Sturmian bounds for HeH₄⁵⁺ as a piece of the simple cubic lattice

Nuclei 1–5, of charges 1, 1, 1, 2, 1, are fixed at (0,0,0), (0,0,1), (1,0,1), (1,1,1) and (2,1,1), in units of 0.8. An electron in ℝ³, at distances r₁, …, r₅ from them, has H = −½Δ − 1/r₁ − 1/r₂ − 1/r₃ − 2/r₄ − 1/r₅ in atomic units. We enclose its ground energy E.

Bounds are rounded outwards (lower ones down, upper ones up), and the ratios Mv/v up for E's lower bound and down for its upper one. Gaps and percentages of −E come from the printed bounds.

The point group is C₁, and no two sites are equivalent. The table gives the distances Rᵢⱼ, the potential of the other charges Zⱼ, and ⟨H⟩ (rounded up) in each nucleus's own 1s orbital. Distances, overlaps and matrices are shown rounded, but used unrounded.
site | to 1 | to 2 | to 3 | to 4 | to 5 | Σ Zⱼ/Rᵢⱼ | 1s energy
1 | 0 | 0.8 | 1.13 | 1.39 | 1.96 | 4.09 | −3.69
2 | 0.8 | 0 | 0.8 | 1.13 | 1.79 | 4.83 | −3.98
3 | 1.13 | 0.8 | 0 | 0.8 | 1.13 | 5.52 | −4.26
4 | 1.39 | 1.13 | 0.8 | 0 | 0.8 | 4.11 | −5.79
5 | 1.96 | 1.79 | 1.13 | 0.8 | 0 | 4.45 | −3.77
Site 4 gives E ≤ −5.79, and merging all 6 units of charge gives E ≥ −18.

In the inner product of −½Δ + k²/2, k/rᵢ = Σₙ Pᵢₙ/n, where Pᵢₙ projects on the n² Sturmians of shell n about site i (hydrogen orbitals, all with exponent k). So H ≥ −k²/2 exactly when K = Σ ZᵢPᵢₙ/n is at most k (Birman–Schwinger). Past shell N, replacing 1/n by 1/(N+1) raises K and gives a lower bound on E, while replacing it by 0 gives an upper bound. As Σₙ Pᵢₙ = 1, either leaves a finite matrix.

For N = 1, K ≤ 3 + ½Σ ZᵢPᵢ₁, and that sum's nonzero eigenvalues are those of Mᵢⱼ = S(Rᵢⱼ)Zⱼ, with the overlap S(R) = (1+kR)e^(−kR). For a positive v, the top one lies between the least and greatest (Mv)ᵢ/vᵢ (Collatz–Wielandt). At k = 4.1, S(0.8) = 0.161, S(1.13) = 0.055, S(1.39) = 0.023, S(1.79) = 0.0054 and S(1.96) = 0.0029. Here are M and a v:
M | 1 | 2 | 3 | 4 | 5 | v | Mv/v
1 | 1 | 0.161 | 0.055 | 0.046 | 0.003 | 1 | 1.310
2 | 0.161 | 1 | 0.161 | 0.109 | 0.005 | 1 | 1.546
3 | 0.055 | 0.161 | 1 | 0.322 | 0.055 | 1 | 1.915
4 | 0.023 | 0.055 | 0.161 | 2 | 0.161 | 2 | 2.200
5 | 0.003 | 0.005 | 0.055 | 0.322 | 1 | 1 | 1.708
So K ≤ 3 + 2.200/2 ≤ 4.1, and E ≥ −8.405.
For the upper bound, K ≥ Σ ZᵢPᵢ₁. At k = 2.6, S(0.8) = 0.385, S(1.13) = 0.208, S(1.39) = 0.125, S(1.79) = 0.054 and S(1.96) = 0.037. Here are M and a v:
M | 1 | 2 | 3 | 4 | 5 | v | Mv/v
1 | 1 | 0.385 | 0.208 | 0.251 | 0.037 | 3 | 2.743
2 | 0.385 | 1 | 0.385 | 0.416 | 0.054 | 4 | 2.869
3 | 0.208 | 0.385 | 1 | 0.770 | 0.208 | 6 | 2.688
4 | 0.125 | 0.208 | 0.385 | 2 | 0.385 | 9 | 2.604
5 | 0.037 | 0.054 | 0.208 | 0.770 | 1 | 5 | 2.700
So K reaches 2.604 ≥ 2.6, and E ≤ −3.38.

More shells, with k tuned, give these bounds in interval arithmetic.
N | functions | tail 6/(N+1) | lower | upper | gap/(−E) | time
1 | 5 | 3 | −8.25 | −3.46 | 78% | 20 ms
2 | 25 | 2 | −6.60 | −5.01 | 26% | 20 ms
3 | 70 | 3/2 | −6.31 | −5.82 | 7.9% | 20 ms
4 | 150 | 6/5 | −6.25 | −6.06 | 3.1% | 30 ms
6 | 455 | 6/7 | −6.206 | −6.153 | 0.86% | 0.1 s
8 | 1020 | 2/3 | −6.197 | −6.171 | 0.42% | 0.7 s
10 | 1925 | 6/11 | −6.193 | −6.178 | 0.24% | 3.3 s
From N = 6 to 10 the gap falls like N^−2.5. The upper bound passes site 4's −5.79 by N = 3. An uncertified Ritz calculation in 260 Gaussians gives −6.187.

A cut only misprices the weight beyond it. Here, uncertified, are the N = 10 trial state's weights ⟨Pᵢₙ⟩ in percent, the Gaussians' ⟨1/rᵢ⟩ = −∂E/∂Zᵢ, and the same derivative of the N = 2 lower bound.
site | n=1 | 2 | 3 | 4 | 5 | n>5 | ⟨1/rᵢ⟩ | at N=2
1 | 4.8 | 19.5 | 34.8 | 23.9 | 7.4 | 9.6 | 0.852 | 1.06
2 | 12.6 | 31.9 | 32.9 | 12.9 | 4.0 | 5.7 | 1.08 | 1.20
3 | 31.6 | 44.8 | 16.7 | 2.8 | 1.5 | 2.6 | 1.49 | 1.55
4 | 67.9 | 25.6 | 5.1 | 0.8 | 0.2 | 0.4 | 2.04 | 2.56
5 | 13.3 | 36.9 | 34.4 | 9.7 | 2.5 | 3.2 | 1.14 | 1.35
So ⟨−½Δ⟩ ≈ −6.187 + 0.852 + 1.08 + 1.49 + 2×2.04 + 1.14 ≈ 2.5. Cutting only some sites from 6 shells to 2 drops the lower bound from −6.206 to −6.344 for {1} (2.2% of −E), −6.286 for {2} (1.3%), −6.257 for {5} (0.83%), −6.237 for {3} (0.50%) and −6.217 for {4} (0.18%).

Taking one nucleus away, with the others fixed, releases its repulsion less the rise in E:
removed | N | new E | repulsion lost | net energy released
1 | 10 | [−5.388, −5.376] | [4.087, 4.088] | [3.270, 3.298]
2 | 8 | [−5.206, −5.183] | [4.826, 4.827] | [3.816, 3.855]
3 | 8 | [−4.845, −4.818] | [5.517, 5.518] | [4.142, 4.185]
4 | 8 | [−3.3348, −3.3277] | [8.211, 8.212] | [5.345, 5.369]
5 | 8 | [−5.157, −5.138] | [4.453, 4.454] | [3.398, 3.433]
Losing nucleus 4 provably releases most among these.